Order of two Bloch levels at X in a face-centred cubic lattice with space group F4̄3m

A particle in the infinite continuum has H = −∇² + V, with

V = 5 C₁ + C₂ + 1.5 C₃
C₁ = sin x sin y sin z
C₂ = cos 2x + cos 2y + cos 2z
C₃ = cos 3x cos y cos z + cyclic

Lengths are in units of a/2π and energies of (2πħ/a)²/2m, for a cube of side a. Reciprocal vectors G = (h, j, l) have integer entries that are all even or all odd, and |G|² = h² + j² + l².

At Bloch vector k = (1, 0, 0), sector A is even under (x, y, z) → (x, z, y), and odd under (−x, z, −y). Sector B is even under (−x, z, −y) and (x, −z, −y). Bound their lowest levels, E_A and E_B, and Δ = E_B − E_A. “+ cyclic” adds the two images, under x → y → z → x, of all the terms before it in its sum.

Bounds are rounded outwards (lower ones down, upper ones up). Percentages, and bounds on Δ for this V, come from the printed numbers.

Term by term V ≥ −(5×1 + 1×3 + 1.5×3) = −12.5, and subdividing the cell proves V ≥ v = −8.01.

Sector A has symmetrized waves of kinetic energy 1, 2, 5, …, of which 13 are needed.

function | kinetic energy t | mean square
f₁ = sin x | 1 | 1/2
f₂ = sin y sin z | 2 | 1/4
f₃ = sin x cos 2y + sin x cos 2z | 5 | 1/2
f₄ = cos 2x sin y sin z | 6 | 1/8
f₅ = sin 2x cos y cos z | 6 | 1/8
f₆ = sin 3x | 9 | 1/2
f₇ = cos x sin 2y sin 2z | 9 | 1/8
f₈ = sin x cos 2y cos 2z | 9 | 1/8
f₉ = sin 3y sin z + sin y sin 3z | 10 | 1/2
f₁₀ = sin 2x cos 3y cos z + sin 2x cos y cos 3z | 14 | 1/4
f₁₁ = cos 3x sin 2y sin 2z | 17 | 1/8
f₁₂ = sin 4x cos y cos z | 18 | 1/8
f₁₃ = cos x sin 4y sin 2z + cos x sin 2y sin 4z | 21 | 1/4

C₁f₁ = (1/2) f₂ − (1/2) f₄
C₂f₁ = −(1/2) f₁ + f₃ + (1/2) f₆
C₃f₁ = −(1/2) f₅ + (1/2) f₁₀ + (1/2) f₁₂
Vf₁ = −0.5 f₁ + 2.5 f₂ + f₃ − 2.5 f₄ − 0.75 f₅ + 0.5 f₆ + 0.75 f₁₀ + 0.75 f₁₂
C₁f₂ = (1/4) f₁ − (1/4) f₃ + (1/4) f₈
C₂f₂ = −f₂ + f₄ + (1/2) f₉
C₃f₂ = −(1/2) f₇ + (1/4) f₁₁ + (1/4) f₁₃
Vf₂ = 1.25 f₁ − f₂ − 1.25 f₃ + f₄ − 0.75 f₇ + 1.25 f₈ + 0.5 f₉ + 0.375 f₁₁ + 0.375 f₁₃

So f₁ has energy θ = 1 − 0.5 = 0.5, and squared couplings (after normalization) w₂ = 2.5²/2 = 3.125, w₃ = 1² = 1, w₄ = 2.5²/4 = 1.5625, w₅ = 0.75²/4 = 0.140625, w₆ = 0.5² = 0.25, w₁₀ = 0.75²/2 = 0.28125 and w₁₂ = 0.75²/4 = 0.140625. Orthogonal to f₁ and f₂, H ≥ t + v ≥ 5 − 8.01 = −3.01. So E = −4.53 is a lower bound if the Schur complement of H − E on f₁ and f₂ is nonnegative. Each other function lowers that by at most the product of its couplings over t + v − E, which leaves 1/2 × [[a, b], [b, c]], with
a = 5.03 − 1/1.52 − 1.703125/2.52 − 0.25/5.52 − 0.28125/10.52 − 0.140625/14.52 ≥ 3.614
c = 2.765 − 1.5625/1.52 − 0.25/2.52 − 0.53125/5.52 − 0.25/6.52 − (9/256)/13.52 − 0.0703125/17.52 ≥ 1.496
|b| = |1.25 + 1.25/1.52 + 0.625/2.52| ≤ 2.321
As a > 0 and ac ≥ b², E_A ≥ −4.53. From above, f₁ + u f₂ has energy (0.5 + 2.5 u + 0.5 u²)/(1 + 0.5 u²), and u = −1.2 gives E_A ≤ −1.03.

Sector B starts at t = 1, 2, 5, …, of which 18 are needed.

function | t | mean square
g₁ = cos x | 1 | 1/2
g₂ = cos x cos 2y + cos x cos 2z | 5 | 1/2
g₃ = cos 2x cos y cos z | 6 | 1/8
g₄ = sin 2x sin y sin z | 6 | 1/8
g₅ = cos 3x | 9 | 1/2
g₆ = cos x cos 2y cos 2z | 9 | 1/8
g₇ = sin x sin 2y sin 2z | 9 | 1/8
g₈ = cos 3y cos z + cos y cos 3z | 10 | 1/2
g₉ = cos 3x cos 2y + cos 3x cos 2z | 13 | 1/2
g₁₀ = cos 2x cos 3y cos z + cos 2x cos y cos 3z | 14 | 1/4
g₁₁ = sin 2x sin 3y sin z + sin 2x sin y sin 3z | 14 | 1/4
g₁₂ = cos 3x cos 2y cos 2z | 17 | 1/8
g₁₃ = sin 3x sin 2y sin 2z | 17 | 1/8
g₁₄ = cos 4x cos y cos z | 18 | 1/8
g₁₅ = sin 4x sin y sin z | 18 | 1/8
g₁₆ = sin x sin 4y sin 2z + sin x sin 2y sin 4z | 21 | 1/4
g₁₇ = sin 3x sin 4y sin 2z + sin 3x sin 2y sin 4z | 29 | 1/4
g₁₈ = sin 5x sin 2y sin 2z | 33 | 1/8

C₁g₁ = (1/2) g₄
C₂g₁ = (1/2) g₁ + g₂ + (1/2) g₅
C₃g₁ = (1/2) g₃ + (1/2) g₈ + (1/2) g₁₀ + (1/2) g₁₄
Vg₁ = 0.5 g₁ + g₂ + 0.75 g₃ + 2.5 g₄ + 0.5 g₅ + 0.75 g₈ + 0.75 g₁₀ + 0.75 g₁₄
C₁g₄ = (1/8) g₁ − (1/8) g₂ − (1/8) g₅ + (1/8) g₆ + (1/8) g₉ − (1/8) g₁₂
C₂g₄ = −g₄ + (1/2) g₁₁ + (1/2) g₁₅
C₃g₄ = −(3/8) g₇ − (1/4) g₁₃ + (1/8) g₁₆ + (1/8) g₁₇ + (1/8) g₁₈
Vg₄ = 0.625 g₁ − 0.625 g₂ − g₄ − 0.625 g₅ + 0.625 g₆ − 0.5625 g₇ + 0.625 g₉ + 0.5 g₁₁ − 0.625 g₁₂ − 0.375 g₁₃ + 0.5 g₁₅ + 0.1875 g₁₆ + 0.1875 g₁₇ + 0.1875 g₁₈

Here θ = 1 + 0.5 = 1.5, and w₂ = 1² = 1, w₃ = 0.75²/4 = 0.140625, w₄ = 2.5²/4 = 1.5625, w₅ = 0.5² = 0.25, w₈ = 0.75² = 0.5625, w₁₀ = 0.75²/2 = 0.28125 and w₁₄ = 0.75²/4 = 0.140625. Keeping g₁ and g₄, with E = −6.02 below 2 − 8.01:
a = 7.52 − 1/3.01 − 0.140625/4.01 − 0.25/7.01 − 0.5625/8.01 − 0.28125/12.01 − 0.140625/16.01 ≥ 7.014
c = 2.755 − 0.390625/3.01 − (581/1024)/7.01 − 0.390625/11.01 − 0.125/12.01 − 0.1328125/15.01 − 0.0625/16.01 − (9/512)/19.01 − (9/512)/27.01 − (9/1024)/31.01 ≥ 2.483
|b| = |0.625 + 0.625/3.01 + 0.3125/7.01| ≤ 0.878
As a > 0 and ac ≥ b², E_B ≥ −6.02. From above, g₁ + u g₄ has energy (1.5 + 1.25 u + 1.25 u²)/(1 + 0.25 u²), and u = −0.64 gives E_B ≤ 1.10.

So far −4.99 ≤ Δ ≤ 5.63, which leaves the order open. Now let P project on a sector's n functions of least kinetic energy, listed above or not. Ritz's upper bound ignores the rest. Schur's lower bound keeps the couplings to them, but lowers V to −8.01 among them. Aronszajn's lowers W = V + 8.01 ≥ 0 to WP(PWP)⁻¹PW, and also bounds the second level, which Temple's inequality needs.

sector | n | Ritz (upper) | Schur | Aronszajn | Temple | (upper − best lower)/splitting | time
A | 1 | 0.50 | −6.51 | −6.08 | no bound | 237% | 2 ms
A | 3 | −1.64 | −3.81 | −3.28 | no bound | 59% | 2 ms
A | 8 | −2.20 | −2.56 | −2.48 | −2.73 | 10% | 3 ms
A | 18 | −2.361 | −2.373 | −2.372 | −2.404 | 0.40% | 3 ms
A | 40 | −2.36900 | −2.36915 | −2.36915 | −2.37011 | 0.0054% | 5 ms
A | 88 | −2.36912211 | −2.36912232 | −2.36912232 | −2.36912492 | 7.6×10⁻⁶% | 14 ms
B | 1 | 1.50 | −6.02 | −6.02 | no bound | 271% | 3 ms
B | 3 | 1.26 | −2.72 | −2.36 | no bound | 130% | 3 ms
B | 8 | 0.56 | 0.07 | 0.14 | −0.96 | 15% | 3 ms
B | 18 | 0.4135 | 0.4030 | 0.4034 | 0.3353 | 0.36% | 3 ms
B | 40 | 0.40639 | 0.40622 | 0.40622 | 0.40388 | 0.0061% | 5 ms
B | 88 | 0.40625424 | 0.40625392 | 0.40625392 | 0.40624503 | 1.2×10⁻⁵% | 14 ms

Hence 2.77537603 ≤ Δ ≤ 2.77537656, and A is lower. Among all the levels at this k (uncertified), E_A is band 1 and E_B is band 2.

First-order perturbation theory gives Δ = 1. Second order gives 0.5 − 3.125/1 − 1/4 − 1.703125/5 − 0.25/8 − 0.28125/13 − 0.140625/17 ≈ −3.277 for A, which is provably too low, by about 33% of |Δ|. For B it gives 1.5 − 1/4 − 1.703125/5 − 0.25/8 − 0.5625/9 − 0.28125/13 − 0.140625/17 ≈ 0.786, which is provably too high, by about 14% of |Δ|.

By Hellmann–Feynman, ⟨C⟩ is a level's slope in that term's amplitude. The means in the converged states are uncertified, and the last column is proved.

term | mean in f₁ | in state A | in g₁ | in state B | Δ without the term
C₁ | 0 | −0.63 | 0 | −0.29 | [0.947, 0.948]
C₂ | −1/2 | −1.63 | 1/2 | −0.48 | [1.43, 1.44]
C₃ | 0 | −0.03 | 0 | −0.11 | [2.83, 2.84]